He₃⁵⁺ as an isosceles triangle with an apex of 75°: a lower bound from the local energy of a combination of Slater functions

An electron moves around these fixed nuclei, with positions (x, y, z) in bohr:
  1: charge 2 at (−0.74, 0, 0)
  2: charge 2 at (0.37, 0.85, 0)
  3: charge 2 at (0.37, −0.85, 0)
E is the ground-state energy. In atomic units, without the constant repulsion between the nuclei, H = −∇²/2 + V, where V is the sum over the nuclei of −(charge)/(distance from the nucleus). Write Δ for ∇².
A variational calculation with many Gaussians gives E ≈ −5.3378 (computed). The task is to prove a lower bound without a basis set.

Terms that are alike share a coefficient, and are written as sums:
  Σ is over all the nuclei
  Σ_A is over nucleus 1
  Σ_B is over nuclei 2 and 3
  Σ_K is over the pairs (1, 2) and (1, 3), 1.4 apart
  Σ_L is over the pair (2, 3), 1.7 apart
  Σ_T is over the triple (1, 2, 3)
Inside a sum, a, b and d are the electron's distances from the first, second and third nucleus. So |∇a| = 1 and Δa = 2/a, and c = ∇a·∇b is the cosine of the angle between the directions to the two nuclei. Also r² = x² + y² + z².

For a positive function P, which may have cusps but no kink across a surface, the local energy of φ = P is
  W = Hφ/φ = V − ΔP/(2P).
For any state ψ, integration by parts gives ⟨ψ|H − W|ψ⟩ = ∫|∇ψ − ψ∇φ/φ|²/2 ≥ 0, so E ≥ inf W (Barta's inequality). If P is a linear combination of fixed functions, W ≥ a given bound is one linear constraint on the coefficients for each point, so the best bound comes from linear programs, and needs no integrals. Only a few constraints are active. Adding a multiple of f to P changes W at the rate ((V − W)f − Δf/2)/P. The sum of these rates, weighted by the active constraints' Lagrange multipliers, is the rate at which the best bound starts to change, so it gives the coefficient's sign. The exception is an f that outgrows P far away, as a negative coefficient would then make P negative. Limits are for ε → 0⁺. Where W diverges, the constraint is that its leading coefficient is not negative, and the rates are those of that coefficient. The rates use the printed coefficients. Multipliers and optimized values are only computed. The multipliers add up to 1, apart from those where W diverges, and negligible ones are left out. “Proved” means that P > 0 and W ≥ the bound were verified for all configurations by interval arithmetic on boxes, with 1/r as a coordinate far away, and with each pole bounded through its coefficient. Proved bounds are rounded down, and the gaps and their percentages come from the bounds and E as printed.

Far away, W tends to −k²/2 if P falls off as exp(−kr), so the bound can only approach E if k ≤ √(−2E) ≈ 3.27. Start with equal orbitals on all the nuclei, P = Σ(exp(−3.1a)). At a nucleus, W has a pole with coefficient 3.1/P minus the charge. For one nucleus of each kind:
  nucleus 1: P ≈ 1.026, coefficient 1.021
  nucleus 2: P ≈ 1.018, coefficient 1.045
No pole is negative, and E ≥ −8.2 is proved, which leaves a gap of 2.9 to the computed E. W is lowest at (0.1, 0, 0), 0.84 from nucleus 1, which is constraint (1).

Each new term comes from a scan of simple ones, with exponents and constants sized from the variational calculation. Every candidate in turn is added, with all the coefficients roughly optimized, and is set aside if that fails or makes them very large. One of the rest is picked by how close its bound comes to the computed E, with a penalty for a long formula. The other candidates shown are sampled afterwards, favouring those that gain, but leaving out any that beat it or nearly tie. Pairs of the candidates shown are tried too, though some may be skipped. A pair is kept only if it looks clearly better than those tried that include the term picked and have no tiny coefficient. The search also tries dropping a term that it added earlier. These tries are reported only when they are adopted.

Round 1. About 80 candidates are tried for a term βf, including these:
  f = y² exp(−6√(1 + r²)), Δf = (2 + 36r²y²/(1 + r²) + 6r²y²/((1 + r²)√(1 + r²)) − 42y²/√(1 + r²)) exp(−6√(1 + r²)).
  f = Σ_K(exp(−0.62a − 2.48b)), Δf = Σ_K((−1.24/a − 4.96/b + 0.3844(17 + 8c)) exp(−0.62a − 2.48b)).
  f = Σ_K(exp(−3.1b)/(0.5 + a)), Δf = Σ_K((−6.2/(b(0.5 + a)) + 9.61/(0.5 + a) − 2/(a(0.5 + a)²) + 6.2c/(0.5 + a)² + 2/(0.5 + a)³) exp(−3.1b)).
  f = Σ_B(exp(−6a)), Δf = Σ_B((36 − 12/a) exp(−6a)).
  f = Σ_T((a + b + d) exp(−1.1a − 1.1b − 1.1d)).
With all the coefficients optimized again:
  f | rate at (1) | best β | bound
  y² exp(−6√(1 + r²)) | −0.012 | −16 | −7.95
  Σ_K(exp(−0.62a − 2.48b)) | 1.3 | 4.4 | −6.87
  Σ_K(exp(−3.1b)/(0.5 + a)) | 0.45 | 4.8 | −7.60
  Σ_B(exp(−6a)) | −0.48 | −0.27 | −8.00
  Σ_T((a + b + d) exp(−1.1a − 1.1b − 1.1d)) | 2.7 | 3.4 | −5.99
Keep Σ_T((a + b + d) exp(−1.1a − 1.1b − 1.1d)), so that P = Σ(exp(−3.1a)) + β Σ_T((a + b + d) exp(−1.1a − 1.1b − 1.1d)).
With β = 3, E ≥ −6.01 is proved, which leaves a gap of 0.67.
At the optimum, the active constraint is:
  (1) (−0.4, 0, 0), 0.34 from nucleus 1: multiplier 1

Round 2. About 80 candidates are tried for a term γf, including these:
  f = Σ_B(a³ exp(−3.1a)), Δf = Σ_B((12a − 24.8a² + 9.61a³) exp(−3.1a)). It outgrows P far away, so γ ≥ 0.
  f = exp(−6√(1 + r²)), Δf = (36r²/(1 + r²) + 6r²/((1 + r²)√(1 + r²)) − 18/√(1 + r²)) exp(−6√(1 + r²)).
  f = Σ_K(exp(−1.55a − 1.55b)), Δf = Σ_K((−3.1/a − 3.1/b + 4.805(1 + c)) exp(−1.55a − 1.55b)).
  f = Σ_L(exp(−3.1b)/(2 + a) + exp(−3.1a)/(2 + b)), Δf = Σ_L((−6.2/(a(2 + b)) + 9.61/(2 + b) − 2/(b(2 + b)²) + 6.2c/(2 + b)² + 2/(2 + b)³) exp(−3.1a) + (−6.2/(b(2 + a)) + 9.61/(2 + a) − 2/(a(2 + a)²) + 6.2c/(2 + a)² + 2/(2 + a)³) exp(−3.1b)).
  f = Σ_A(a² exp(−6a)), Δf = Σ_A((6 − 36a + 36a²) exp(−6a)).
  f = Σ_K(exp(−3.1a − 1.55b)), Δf = Σ_K((−6.2/a − 3.1/b + 2.4025(5 + 4c)) exp(−3.1a − 1.55b)).
  f = Σ_A(a² exp(−10a)), Δf = Σ_A((6 − 60a + 100a²) exp(−10a)).
With all the coefficients optimized again:
  f | rate at (1) | best γ | bound
  Σ_B(a³ exp(−3.1a)) | −0.20 | no gain (meaning under about 1% of what is left to gain)
  exp(−6√(1 + r²)) | 0.0039 | 40 | −5.89
  Σ_K(exp(−1.55a − 1.55b)) | 0.41 | 1.1 | −5.61
  Σ_L(exp(−3.1b)/(2 + a) + exp(−3.1a)/(2 + b)) | −0.11 | −0.90 | −5.89
  Σ_A(a² exp(−6a)) | 0.10 | 1.7 | −5.84
  Σ_K(exp(−3.1a − 1.55b)) | 0.60 | 0.88 | −5.70
  Σ_A(a² exp(−10a)) | 0.041 | 4.2 | −5.88
Keep Σ_K(exp(−1.55a − 1.55b)), so that P = Σ(exp(−3.1a)) + β Σ_T((a + b + d) exp(−1.1a − 1.1b − 1.1d)) + γ Σ_K(exp(−1.55a − 1.55b)).
With γ = 1.15 and β = 3, E ≥ −5.62 is proved, which leaves a gap of 0.28.
At the optimum, the active constraints are:
  (1) (−1.1, 0, 0.4), 0.54 from nucleus 1: multiplier 0.57
  (2) (−0.38, 0, 0), 0.36 from nucleus 1: multiplier 0.24
  (3) (0.4, 0.4, 0), 0.45 from nucleus 2: multiplier 0.19

Round 3. So far k = 3.1. Try other values in P = Σ(exp(−ka)) + β Σ_T((a + b + d) exp(−ka/3 − kb/3 − kd/3)) + γ Σ_K(exp(−0.5ka − 0.5kb)), with k/3 rounded up to two digits, optimizing the coefficients for each:
  k = 2.3: −6.481
  k = 2.6: −6.045
  k = 2.8: −5.816
  k = 3: −5.725
  k = 3.1: −5.612
  k = 3.2: −5.676
So k stays at 3.1.

Round 4. About 80 candidates are tried for a term δf, including these:
  f = Σ_K(b exp(−3.1a)), Δf = Σ_K((2/b − 6.2b/a + 9.61b − 6.2c) exp(−3.1a)). It outgrows P far away, so δ ≥ 0.
  f = Σ_K((a² − b²) exp(−6a)), Δf = Σ_K((−36a + 12b²/a + 36a² − 36b² + 24bc) exp(−6a)).
  f = Σ_K(exp(−3.1b)/(2 + a)), Δf = Σ_K((−6.2/(b(2 + a)) + 9.61/(2 + a) − 2/(a(2 + a)²) + 6.2c/(2 + a)² + 2/(2 + a)³) exp(−3.1b)).
  f = Σ_A(a³ exp(−3.1a)), Δf = Σ_A((12a − 24.8a² + 9.61a³) exp(−3.1a)). It outgrows P far away, so δ ≥ 0.
With all the coefficients optimized again:
  f | rates at (1), (2), (3) | weighted sum | best δ | bound
  Σ_K(b exp(−3.1a)) | 2.5, −1.6, −0.31 | 0.98 | 0.028 | −5.599
  Σ_K((a² − b²) exp(−6a)) | 2.1, 4.1, 0.0072 | 2.2 | 0.023 | −5.582
  Σ_K(exp(−3.1b)/(2 + a)) | −0.032, −0.088, 0.0011 | −0.039 | −0.23 | −5.606
  Σ_A(a³ exp(−3.1a)) | −0.21, −0.29, −0.041 | −0.20 | no gain
Keep Σ_K((a² − b²) exp(−6a)), so that P = Σ(exp(−3.1a)) + β Σ_T((a + b + d) exp(−1.1a − 1.1b − 1.1d)) + γ Σ_K(exp(−1.55a − 1.55b)) + δ Σ_K((a² − b²) exp(−6a)).
With δ = 0.02, γ = 1 and β = 3.3, E ≥ −5.59 is proved, which leaves a gap of 0.25.
At the optimum, the active constraints are:
  (1) (0.36, 0.46, 0), 0.39 from nucleus 2: multiplier 0.82
  (2) (−0.98, 0, 0.23), 0.33 from nucleus 1: multiplier 0.15
  (3) (−0.4, 0, 0), 0.34 from nucleus 1: multiplier 0.03

Round 5. About 80 candidates are tried for a term ηf, including these:
  f = y² exp(−3.1√(0.5 + r²))/(0.5 + r²), Δf = (2/(0.5 + r²) − 21.7y²/((0.5 + r²)√(0.5 + r²)) − 14y²/(0.5 + r²)² + 9.61r²y²/(0.5 + r²)² + 15.5r²y²/((0.5 + r²)²√(0.5 + r²)) + 8r²y²/(0.5 + r²)³) exp(−3.1√(0.5 + r²)).
  f = z² exp(−3.1√(0.5 + r²))/(0.5 + r²), Δf = (2/(0.5 + r²) − 21.7z²/((0.5 + r²)√(0.5 + r²)) − 14z²/(0.5 + r²)² + 9.61r²z²/(0.5 + r²)² + 15.5r²z²/((0.5 + r²)²√(0.5 + r²)) + 8r²z²/(0.5 + r²)³) exp(−3.1√(0.5 + r²)).
  f = Σ_L(exp(−1.55a − 1.55b)), Δf = Σ_L((−3.1/a − 3.1/b + 4.805(1 + c)) exp(−1.55a − 1.55b)).
  f = z² exp(−3.1√(1 + r²))/(1 + r²), Δf = (2/(1 + r²) − 21.7z²/((1 + r²)√(1 + r²)) − 14z²/(1 + r²)² + 9.61r²z²/(1 + r²)² + 15.5r²z²/((1 + r²)²√(1 + r²)) + 8r²z²/(1 + r²)³) exp(−3.1√(1 + r²)).
  f = Σ_B(exp(−6a)).
With all the coefficients optimized again:
  f | rates at (1), (2), (3) | weighted sum | best η | bound
  y² exp(−3.1√(0.5 + r²))/(0.5 + r²) | 0.093, −0.021, −0.11 | 0.070 | 0.29 | −5.571
  z² exp(−3.1√(0.5 + r²))/(0.5 + r²) | −0.082, −0.020, −0.11 | −0.074 | −0.73 | −5.528
  Σ_L(exp(−1.55a − 1.55b)) | 0.20, −0.044, −0.086 | 0.15 | 0.36 | −5.541
  z² exp(−3.1√(1 + r²))/(1 + r²) | −0.024, −0.0079, −0.028 | −0.022 | −3.1 | −5.513
  Σ_B(exp(−6a)) | −0.62, −0.0031, −0.032 | −0.51 | −0.16 | −5.525
Keep z² exp(−3.1√(1 + r²))/(1 + r²), so that P = Σ(exp(−3.1a)) + β Σ_T((a + b + d) exp(−1.1a − 1.1b − 1.1d)) + γ Σ_K(exp(−1.55a − 1.55b)) + δ Σ_K((a² − b²) exp(−6a)) + ηz² exp(−3.1√(1 + r²))/(1 + r²).
With η = −3.1, δ = 0.028, γ = 0.9 and β = 3.1, E ≥ −5.519 is proved, which leaves a gap of 0.18.

Round 6. About 80 candidates are tried for a term ζf, including these:
  f = Σ_K((a − b) exp(−3.1a)), Δf = Σ_K((2/a − 6.2(a − b)/a − 2/b + 6.2(c − 1) + 9.61(a − b)) exp(−3.1a)).
  f = Σ_L(exp(−0.62a − 2.48b) + exp(−2.48a − 0.62b)), Δf = Σ_L((−1.24/a − 4.96/b + 0.3844(17 + 8c)) exp(−0.62a − 2.48b) + (−4.96/a − 1.24/b + 0.3844(17 + 8c)) exp(−2.48a − 0.62b)).
  f = Σ_A(exp(−3.1a)), Δf = Σ_A((9.61 − 6.2/a) exp(−3.1a)).
  f = Σ_L((a − b) exp(−3.1a) + (b − a) exp(−3.1b)), Δf = Σ_L((2/a − 6.2(a − b)/a − 2/b + 6.2(c − 1) + 9.61(a − b)) exp(−3.1a) + (−2/a + 2/b − 6.2(b − a)/b + 6.2(c − 1) + 9.61(b − a)) exp(−3.1b)).
  f = Σ_B(exp(−3.1a)/(0.5 + a)), Δf = Σ_B((−6.2/(a(0.5 + a)) + 9.61/(0.5 + a) − 2/(a(0.5 + a)²) + 6.2/(0.5 + a)² + 2/(0.5 + a)³) exp(−3.1a)).
  f = Σ_L(exp(−1.55a − 1.55b)).
With all the coefficients optimized again:
  f | best ζ | bound
  Σ_K((a − b) exp(−3.1a)) | no gain
  Σ_L(exp(−0.62a − 2.48b) + exp(−2.48a − 0.62b)) | no gain
  Σ_A(exp(−3.1a)) | 0.074 | −5.507
  Σ_L((a − b) exp(−3.1a) + (b − a) exp(−3.1b)) | 0.020 | −5.505
  Σ_B(exp(−3.1a)/(0.5 + a)) | −0.11 | −5.487
  Σ_L(exp(−1.55a − 1.55b)) | no gain
Keep Σ_B(exp(−3.1a)/(0.5 + a)), so that P = Σ(exp(−3.1a)) + β Σ_T((a + b + d) exp(−1.1a − 1.1b − 1.1d)) + γ Σ_K(exp(−1.55a − 1.55b)) + δ Σ_K((a² − b²) exp(−6a)) + ηz² exp(−3.1√(1 + r²))/(1 + r²) + ζ Σ_B(exp(−3.1a)/(0.5 + a)).
With ζ = −0.1, η = −2, δ = 0.032, γ = 0.8 and β = 2.87, E ≥ −5.491 is proved, which leaves a gap of 0.15.

In all, P = Σ(exp(−3.1a)) + 2.87 Σ_T((a + b + d) exp(−1.1a − 1.1b − 1.1d)) + 0.8 Σ_K(exp(−1.55a − 1.55b)) + 0.032 Σ_K((a² − b²) exp(−6a)) − 2z² exp(−3.1√(1 + r²))/(1 + r²) − 0.1 Σ_B(exp(−3.1a)/(0.5 + a))
gives E ≥ −5.491. The gap is 2.9% of the binding energy, −E.